Handy–Bessis bounds for the asymmetric double well x⁸ − 2x⁶ + 6x³ − 5x²

A particle on the whole line has H = ½p² + V, with V = x⁸ − 2x⁶ + 6x³ − 5x² and ħ = m = 1. V has a local minimum of −28.8 at x ≈ −1.53; a local minimum of −0.585 at x ≈ 0.635; a local maximum of 0 at x = 0. Bound the lowest level, E₀.

Bounds, including derived ones, are rounded outwards (lower ones down, upper ones up). Widths come from the printed numbers.

The lowest state has no node, so μₜ = ∫xᵗψ dx are the moments of a positive measure. For a test function h, (H − E)h = R with
  R = −0.5h″ + (x⁸ − 2x⁶ + 6x³ − 5x² − E)h.
At E = E₀, ∫Rψ dx = 0. Taking h = xᵗ gives
  μₜ₊₈ − 2μₜ₊₆ + 6μₜ₊₃ − 5μₜ₊₂ − Eμₜ − 0.5t(t − 1)μₜ₋₂ = 0
With μ₀ = 1, in terms of E, μ₁, μ₂, μ₃, μ₄, μ₅, μ₆ and μ₇,
  μ₈ = E + 5μ₂ − 6μ₃ + 2μ₆
  μ₉ = Eμ₁ + 5μ₃ − 6μ₄ + 2μ₇
  μ₁₀ = 1 + 2E + 10μ₂ + Eμ₂ − 12μ₃ + 5μ₄ − 6μ₅ + 4μ₆
  μ₁₁ = 3μ₁ + 2Eμ₁ + 10μ₃ + Eμ₃ − 12μ₄ + 5μ₅ − 6μ₆ + 4μ₇

Their Hankel matrix must be positive. For instance,
  μ₆μ₈ − μ₇² = Eμ₆ + 5μ₂μ₆ − 6μ₃μ₆ + 2μ₆² − μ₇² ≥ 0
Where that fails, some h has R > 0, which the integral above forbids at E₀. At E = −26,
  h = x⁴ + 6x³ + 13x² + 12x + 4.1
  h″ = 12x² + 36x + 26
  R = x¹² + 6x¹¹ + 11x¹⁰ − 21.9x⁸ − 18x⁷ + 22.8x⁶ + 48x⁵ + 33x⁴ + 120.6x³ + 311.5x² + 294x + 93.6
R is positive, with minimum 0.035 at x ≈ −1.54. As h > 0 too, the local energy E + R/h exceeds E, and E₀ > −26 (Barta).
At E = −18,
  h = x⁸ + 9x⁷ + 33.8x⁶ + 69.4x⁵ + 86.4x⁴ + 68.9x³ + 36.19x² + 12.257x + 2.164
  h″ = 56x⁶ + 378x⁵ + 1014x⁴ + 1388x³ + 1036.8x² + 413.4x + 72.38
  R = x¹⁶ + 9x¹⁵ + 31.8x¹⁴ + 51.4x¹³ + 18.8x¹² − 63.9x¹¹ − 87.61x¹⁰ + 32.257x⁹ + 195.184x⁸ + 308.886x⁷ + 557.472x⁶ + 932.84x⁵ + 940.792x⁴ + 497.899x³ + 122.2x² + 13.926x + 2.762
R is positive, with minimum 0.0019 at x ≈ −1.24. Here h changes sign at x ≈ −1.91 and −0.983. Kept only where h < 0, so that hR < 0, the test function is a trial state of energy below E, so E₀ < −18.
The table has the best bounds found as more moments are used, each with an exactly checked h. Diagonalization guides the search for E. The interval's width is relative to the first excitation energy, E₁ − E₀ ≈ 13.4.

moments up to | matrix size | E₀ | width | seconds
x⁸ | 5 | ≥ −28.9 | — | 0.02
x¹⁰ | 6 | ≥ −28.9 | — | 0.02
x¹² | 7 | ≥ −24.3 | — | 0.03
x¹⁴ | 8 | [−22.8, 0.4] | 1.7 | 0.05
x¹⁶ | 9 | [−22.6, −18.4] | 0.31 | 0.04
x²⁰ | 11 | [−20.76, −19.2] | 0.12 | 0.08
x²⁴ | 13 | [−20.62, −20.21] | 0.031 | 0.1
x²⁸ | 15 | [−20.387, −20.27] | 0.0087 | 0.2
x³² | 17 | [−20.366, −20.339] | 0.0020 | 0.3
x⁴⁰ | 21 | [−20.3505, −20.3489] | 1.2×10⁻⁴ | 0.5

Any positive factor may multiply both the measure and the test function, which changes the recursion. With moments up to x²⁴, and factors scaled to the diagonalized state's size:

factor | E₀ | width
exp(−0.05x²) | [−20.62, −20.22] | 0.030
exp(−0.1x²) | [−20.62, −20.22] | 0.030
exp(−0.3x²) | [−20.60, −20.20] | 0.030
exp(−0.01x⁴) | [−20.61, −20.23] | 0.028
exp(−0.03x⁴) | [−20.57, −20.25] | 0.024
exp(−0.07x⁴) | [−20.50, −20.25] | 0.019

With the factor exp(−0.07x⁴),
  R = −0.5h″ + 0.28x³h′ + (x⁸ − 2.0392x⁶ + 6x³ − 4.58x² − E)h
  μₜ₊₈ − 2.0392μₜ₊₆ + 6μₜ₊₃ + 0.02(14t − 229)μₜ₊₂ − Eμₜ − 0.5t(t − 1)μₜ₋₂ = 0
At E = −23,
  h = x⁶ + 6x⁵ + 13.4x⁴ + 14x³ + 7.5x² + 2.5x + 0.69
  h′ = 6x⁵ + 30x⁴ + 53.6x³ + 42x² + 15x + 2.5
  h″ = 30x⁴ + 120x³ + 160.8x² + 84x + 15
  R = x¹⁴ + 6x¹³ + 11.3608x¹² + 1.7648x¹¹ − 19.82528x¹⁰ − 20.0488x⁹ + 18.496x⁸ + 56.222x⁷ + 59.228952x⁶ + 130.64x⁵ + 278.05x⁴ + 255.39x³ + 88.9398x² + 15.5x + 8.37
R is positive, with minimum 0.021 at x ≈ −1.54. Also h > 0, so E₀ > −23.

moments up to | E₀ with this factor | width | seconds
x⁸ | ≥ −28.4 | — | 0.02
x¹⁰ | [−27.5, 0.9] | 2.1 | 0.04
x¹² | [−24.8, −6.4] | 1.4 | 0.04
x¹⁴ | [−22.0, −9.9] | 0.90 | 0.05
x¹⁶ | [−21.8, −18.1] | 0.28 | 0.06
x²⁰ | [−20.72, −19.7] | 0.076 | 0.09
x²⁴ | [−20.50, −20.25] | 0.019 | 0.1
x²⁸ | [−20.370, −20.312] | 0.0043 | 0.1
x³² | [−20.359, −20.3459] | 9.8×10⁻⁴ | 0.2
x⁴⁰ | [−20.35017, −20.34962] | 4.1×10⁻⁵ | 0.4

E₀ is concave in the coefficient of x² in V, with slope ⟨x²⟩. The same method gives E₀ ≥ −21.41027 at −5.5 and E₀ ≥ −19.29943 at −4.5. The chords to E₀ ≤ −20.34962 at −5 put ⟨x²⟩ in [2.100, 2.122], and diagonalization gives 2.111.

Let E* be the lowest level for V = x⁸ − 2x⁶ + 6x³ − 2.5x². With test functions exp(−0.07x⁴) h,
  R = −0.5h″ + 0.28x³h′ + (x⁸ − 2.0392x⁶ + 6x³ − 2.08x² − E)h
  μₜ₊₈ − 2.0392μₜ₊₆ + 6μₜ₊₃ + 0.04(7t − 52)μₜ₊₂ − Eμₜ − 0.5t(t − 1)μₜ₋₂ = 0
  μ₈ = (1250E + 2600μ₂ − 7500μ₃ + 2549μ₆)/1250
  μ₉ = (1250Eμ₁ + 2250μ₃ − 7500μ₄ + 2549μ₇)/1250
At E = −17,
  h = x⁶ + 6.5x⁵ + 16.6x⁴ + 21.5x³ + 15.35x² + 6.03x + 1.137
  h′ = 6x⁵ + 32.5x⁴ + 66.4x³ + 64.5x² + 30.7x + 6.03
  h″ = 30x⁴ + 130x³ + 199.2x² + 129x + 30.7
  R = x¹⁴ + 6.5x¹³ + 14.5608x¹² + 8.2452x¹¹ − 18.50072x¹⁰ − 31.8128x⁹ + 8.43528x⁸ + 82.883624x⁷ + 127.7454296x⁶ + 175.94x⁵ + 280.048x⁴ + 296.468x³ + 158.98504x² + 38.01x + 3.979
R is positive, with minimum 0.012 at x ≈ −1.50. Also h > 0, so E* > −17.
Moments up to x⁴⁰ put E* in [−15.19579, −15.19526], and E* − E₀ in [5.15383, 5.15491].